Weighted clusters for the spin-1 bilinear-biquadratic model on the frustrated bilayer square lattice, J = (−1, −0.6, −0.6), b = 4

Spins 1 sit on the infinite frustrated bilayer square lattice. Its 2D cell has two sites (A1, A2), and A1(1,0) is A1 shifted by (1,0) cells. Each cell's nine bonds form three symmetry classes:
class 1, J₁ = −1: A1–A1(1,0), A1–A1(0,1), A2–A2(1,0), A2–A2(0,1) (in a layer, making separate nets)
class 2, J₂ = −0.6: A1–A2 (rungs, making dimers)
class 3, J₃ = −0.6: A1–A2(1,0), A1–A2(−1,0), A1–A2(0,1), A1–A2(0,−1) (diagonals between the layers, making separate nets)
H = Σ J [Sᵢ·Sⱼ + b (Sᵢ·Sⱼ)²] counts each bond once, with b = 4 and ħ = 1. Bound the ground-state energy per site, e.

Bounds are rounded outwards (lower ones down, upper ones up), and a tiny safety margin can shift even round values. Gaps and percentages come from the printed numbers.

Let c₁, c₂, c₃ be the means of ⟨S·S⟩ over each class and q₁, q₂, q₃ those of ⟨(S·S)²⟩ over each class. Then e = −2c₁ − 0.3 c₂ − 1.2 c₃ − 8q₁ − 1.2 q₂ − 4.8 q₃. One bond has S·S = −2, −1, 1 at total spin 0, 1, 2, with levels −14, −3, −5 in class 1; −8.4, −1.8, −3 in classes 2 and 3. Term by term, e ≥ −2 × 14 − (5/2) × 8.4 = −49.0000.

Any state bounds e from above. These repeat a unit along the given cell vectors, perhaps with commuting or disjoint gates on top, so that interval arithmetic can evaluate them on the infinite lattice.
optimized unit | repeated by | e ≤
two unentangled spins | (1,0) (0,1) | −28 + 10⁻⁶
one 8-site cluster | (2,0) (1,−2) | −28.6415
one 10-site cluster joined by two 3-site and two 2-site gates | (2,−1) (1,2) | −28.8952

For Anderson's cluster bound, spread one cell's total couplings, −4 for c₁, −0.6 for c₂, −2.4 for c₃, −16 for q₁, −2.4 for q₂ and −9.6 for q₃, over the matching terms in a cluster, to make an operator W. Averaged over its symmetry copies, ⟨W⟩ = 2e in the ground state, so e ≥ λ/2 for its lowest eigenvalue λ. The weights can be tuned, and other terms added with weights that cancel over equivalent places, since neither changes that average. These are six of 41 clusters tried with tuned weights, each the best trade-off of bound and simplicity in its size range, except V, picked as a weaker contrast:
I, a triangle with one of its 13 neighbours: A1, A2, A2(1,0), A2(2,0)
II, a triangle with two of its 13 neighbours: A1, A2, A2(1,0), A1(0,1), A1(0,−1)
III, a triangle with four of its 13 neighbours: A1, A2, A2(1,0), A2(0,1), A2(0,−1), A1(0,1), A1(0,−1)
IV, A1 with seven of its nine neighbours: A1, A1(−1,0), A2, A2(−1,0), A1(1,0), A2(1,0), A1(0,1), A1(0,−1)
V, a class-1 square with four of its 20 neighbours: A1, A1(1,0), A1(1,1), A1(0,1), A2, A2(1,0), A2(0,1), A2(1,1)
VI, a class-2 bond with its eight neighbours: A1, A2, A1(1,0), A1(−1,0), A1(0,1), A1(0,−1), A2(1,0), A2(−1,0), A2(0,1), A2(0,−1)

The table has certified lower bounds on e, with the number of free weights in brackets. The gap is from a row's best bound to the best trial state's energy, relative to 10.2285, that state's depth below the infinite-temperature energy −56/3.
cluster | sites | bonds by class | equal weights | tuned weights | added pair terms | added four-site terms | gap | seconds
I | 4 | 2+1+1 | −35.0967 | −35.0037 (2) | none free | none free | 60% | <0.1
II | 5 | 3+1+3 | −33.8797 | −33.4333 (4) | none free | none free | 44% | 0.2
III | 7 | 5+3+5 | −31.8697 | −31.4446 (10) | −31.4446 (12) | −31.4446 (21) | 25% | 1
IV | 8 | 6+3+6 | −31.4701 | −31.0428 (10) | −31.0360 (14) | −31.0360 (33) | 21% | 3
V | 8 | 8+4+8 | −32.1322 | none free | none free | none free | 32% | 0.1
VI | 10 | 8+5+8 | −30.7023 | −30.4171 (2) | none free | not run | 15% | 4
On VI, tuned weights close 16% of the gap from −30.7023 and added pair terms none. The 7 sites of III beat the 8 of V by 0.6876.

Number the sites of VI from 1 to 10. Each row's terms share its weight evenly.
for | terms | equal weight | mean in a ground state of that W | tuned weight
c₁ | 1–3, 1–4, 1–5, 1–6, 2–7, 2–8, 2–9, 2–10 | −4 | −0.360 | −4
c₂ | 1–2 | −0.12 | 0.043 | −6.5
c₂ | 3–7, 4–8, 5–9, 6–10 | −0.48 | −0.487 | 5.9
c₃ | 1–7, 1–8, 1–9, 1–10, 2–3, 2–4, 2–5, 2–6 | −2.4 | −0.150 | −2.4
q₁ | 1–3, 1–4, 1–5, 1–6, 2–7, 2–8, 2–9, 2–10 | −16 | 2.336 | −16
q₂ | 1–2 | −0.48 | 1.925 | −8.6
q₂ | 3–7, 4–8, 5–9, 6–10 | −1.92 | 2.479 | 6.2
q₃ | 1–7, 1–8, 1–9, 1–10, 2–3, 2–4, 2–5, 2–6 | −9.6 | 2.122 | −9.6
Equal weights let q₂ be 1.925 on 1–2 but 2.479 on the equivalent 3–7. Tuning gives these two terms the weights −8.6 and 1.6, and both means become 2.160 in a mixture of the tuned W's lowest states. For total Sᶻ = 0, 1, 2, 3, 4, W's lowest levels are −60.8342, −60.6583, −60.4172, −60.0034, −59.3680, and no other sector goes below the least of them. With these rounded weights, interval Cholesky factorization proves W ≥ −60.8342, so e ≥ −30.4171.

So −30.4171 ≤ e ≤ −28.8952, which is 0.8952 to 2.4171 below the unentangled state's −28. Diagonalizing 12 sites with periods (2,−2) (1,2) gives an uncertified −30.1739.
uncertified mean | optimum of cluster VI | best trial state | difference × coefficient in e
c₁ | −0.2861 | −0.2115 | −0.1492
c₂ | −0.1717 | −0.1270 | −0.0134
c₃ | −0.1710 | −0.0665 | −0.1254
q₁ | 2.2859 | 2.1570 | 1.0312
q₂ | 2.1603 | 2.0998 | 0.0726
q₃ | 2.1597 | 2.0125 | 0.7066
The last column adds up to 1.5224, which differs from cluster VI's gap of 1.5219 owing to rounding.

Retuning cluster IV, without added terms, at other values of b gives these bounds, beside some of its uncertified means:
b | e ≥ | q₁ | q₂ | q₃
1 | −7.0001 | 1.79 | 1.79 | 1.79
2 | −15.0095 | 2.30 | 2.21 | 2.30
3 | −23.0253 | 2.30 | 2.18 | 2.30
5 | −39.0609 | 2.30 | 2.16 | 2.30
6 | −47.0794 | 2.30 | 2.15 | 2.30
8 | −63.1172 | 2.31 | 2.14 | 2.30
Used as a trial state at another b, the original ground state has energy e + (−2q₁ − 0.3 q₂ − 1.2 q₃)(b − 4), which can't be below that row's bound. Since e ≤ −28.8952, b = 8 gives 2q₁ + 0.3 q₂ + 1.2 q₃ ≤ (−63.1172 + 28.8952)/(−4) ≤ 8.556 and b = 1 gives 2q₁ + 0.3 q₂ + 1.2 q₃ ≥ (−7.0001 + 28.8952)/3 ≥ 7.298.